Casimir bounds for Mn₁₃ as an elongated hexagonal pyramid

Sites 1…6 are Mn³⁺ (s = 2); sites 7…13 are Mn⁴⁺ (s = 3/2). H = Σ J Sᵢ·Sⱼ over 24 bonds (model values, cm⁻¹):
J = 40 on 1–7, 2–8, 3–9, 4–10, 5–11, 6–12
J = 20 on 1–13, 2–13, 3–13, 4–13, 5–13, 6–13
J = −10 on 7–8, 7–12, 8–9, 9–10, 10–11, 11–12
J = −4 on 1–2, 1–6, 2–3, 3–4, 4–5, 5–6
Bound E₀, the lowest of its 2.6×10⁸ energies, by splitting H into solvable pieces.

Bounds are rounded outwards (lower ones down, upper ones up). Gaps, the slack and its shares come from the printed numbers.

If H is a sum of pieces, E₀ is at least the sum of their lowest eigenvalues. S(A) sums the spins on the sites A, so S(A)² = Σ s(s+1) + 2Σ Sᵢ·Sⱼ. Two such spins of sizes a and b, coupled to c (written a ⊗ b → c), have S(A)·S(B) = [c(c+1) − a(a+1) − b(b+1)]/2. Images are under the 12 symmetries generated by (2 6)(3 5)(8 12)(9 11) and (1 2 3 4 5 6)(7 8 9 10 11 12).

Minimizing each bond, E₀ ≥ −6×4×2×2 − 6×40×(3/2)×(2 + 1) − 6×20×(3/2)×(2 + 1) − 6×10×(3/2)×(3/2) = −1851. That would need S₁₃·S(1…6) = −6×4.5 = −27, below its minimum −19.5.

A star is a site with some of its neighbours. A linear program shares the couplings among stars:
  20 S₁₃·S(1…6) ≥ −20×(3/2)×(12 + 1) = −390
  −4 S₁·S₂ ≥ −4×2×2 = −16; likewise S₁·S₆, S₂·S₃, S₃·S₄, S₄·S₅ and S₅·S₆
  40 S₁·S₇ ≥ −40×(3/2)×(2 + 1) = −180; likewise S₂·S₈, S₃·S₉, S₄·S₁₀, S₅·S₁₁ and S₆·S₁₂
  −10 S₇·S₈ ≥ −10×(3/2)×(3/2) = −22.5; likewise S₇·S₁₂, S₈·S₉, S₉·S₁₀, S₁₀·S₁₁ and S₁₁·S₁₂
So E₀ ≥ −390 − 6×16 − 6×180 − 6×22.5 = −1701. Triangles such as S(1,2,13)² gain nothing. Bicliques such as S(1,3)·S(2,13) gain nothing.

Any state's mean energy bounds E₀ from above. A collinear state with 7…13 down satisfies every bond and gives −6×120 − 6×60 − 6×22.5 − 6×16 = −1311. In a coupled state Sᵢ acts as gᵢS(A) (projection theorem), with g = 1 at first. Joining A to B adds the energy K times the product S(A)·S(B), where K = Σ J gᵢgⱼ over the bonds between them:
  Align S(1…6) to 12: g = 1/6, inner bonds −6×4×4 = −96.
  Align S(7…13) to 21/2: g = 1/7, inner bonds −6×10×2.25 = −135.
  S(1…6) with S(7…13), 12 ⊗ 21/2 → 3/2: product (3.75 − 156 − 120.75)/2 = −136.5, K = 6×40×(1/7)×(1/6) + 6×20×(1/7)×(1/6) = 60/7, energy −1170.
So E₀ ≤ −96 − 135 − 1170 = −1401, with S = 3/2.

method | certified E₀ | relative gap to −1545.8
24 bonds | ≥ −1851.0 | 20%
+ 147 stars | ≥ −1701.0 | 10%
+ 6 triangles | ≥ −1701.0 | 10%
+ 12 bicliques | ≥ −1701.0 | 10%
+ mixtures of S(A)², S(B)², S(A)·S(B) on pairs, ≤ 6 connected sites, stars or bicliques (0.2 s) | ≥ −1701.0 | 10%
SDP, ⟨O†O⟩ ≥ 0 for O linear in the spins (12 moments, <0.1 s) | ≥ −2076.7 | 34%
SDP, O quadratic (322 moments, 0.4 s) | ≥ −1552.7 | 0.45%
collinear | ≤ −1311.0 | 15%
coupled | ≤ −1401.0 | 9.4%
matrix-product state (80 multiplets kept, S = 3/2, 2 s) | ≤ −1545.8 | 0

Uncertified ⟨Sᵢ·Sⱼ⟩, averaged over images, in the matrix-product state (coupled state in brackets): 3.40 (4.00) on 1–2, −4.14 (−3.25) on 1–7, −3.02 (−3.25) on 1–13, 1.81 (2.25) on 7–8. The last split's slack, −1545.8 + 1701 = 155.2, divides among its pieces by how far their means in that state (from unrounded correlations) exceed their minima:
piece | mean | minimum | share with images
40 S₁·S₇ | −165.7 | −180 | 55%
20 S₁₃·S(1…6) | −362 | −390 | 18%
−10 S₇·S₈ | −18.1 | −22.5 | 17%
−4 S₁·S₂ | −13.6 | −16 | 9%
Rounding makes the shares total 99%.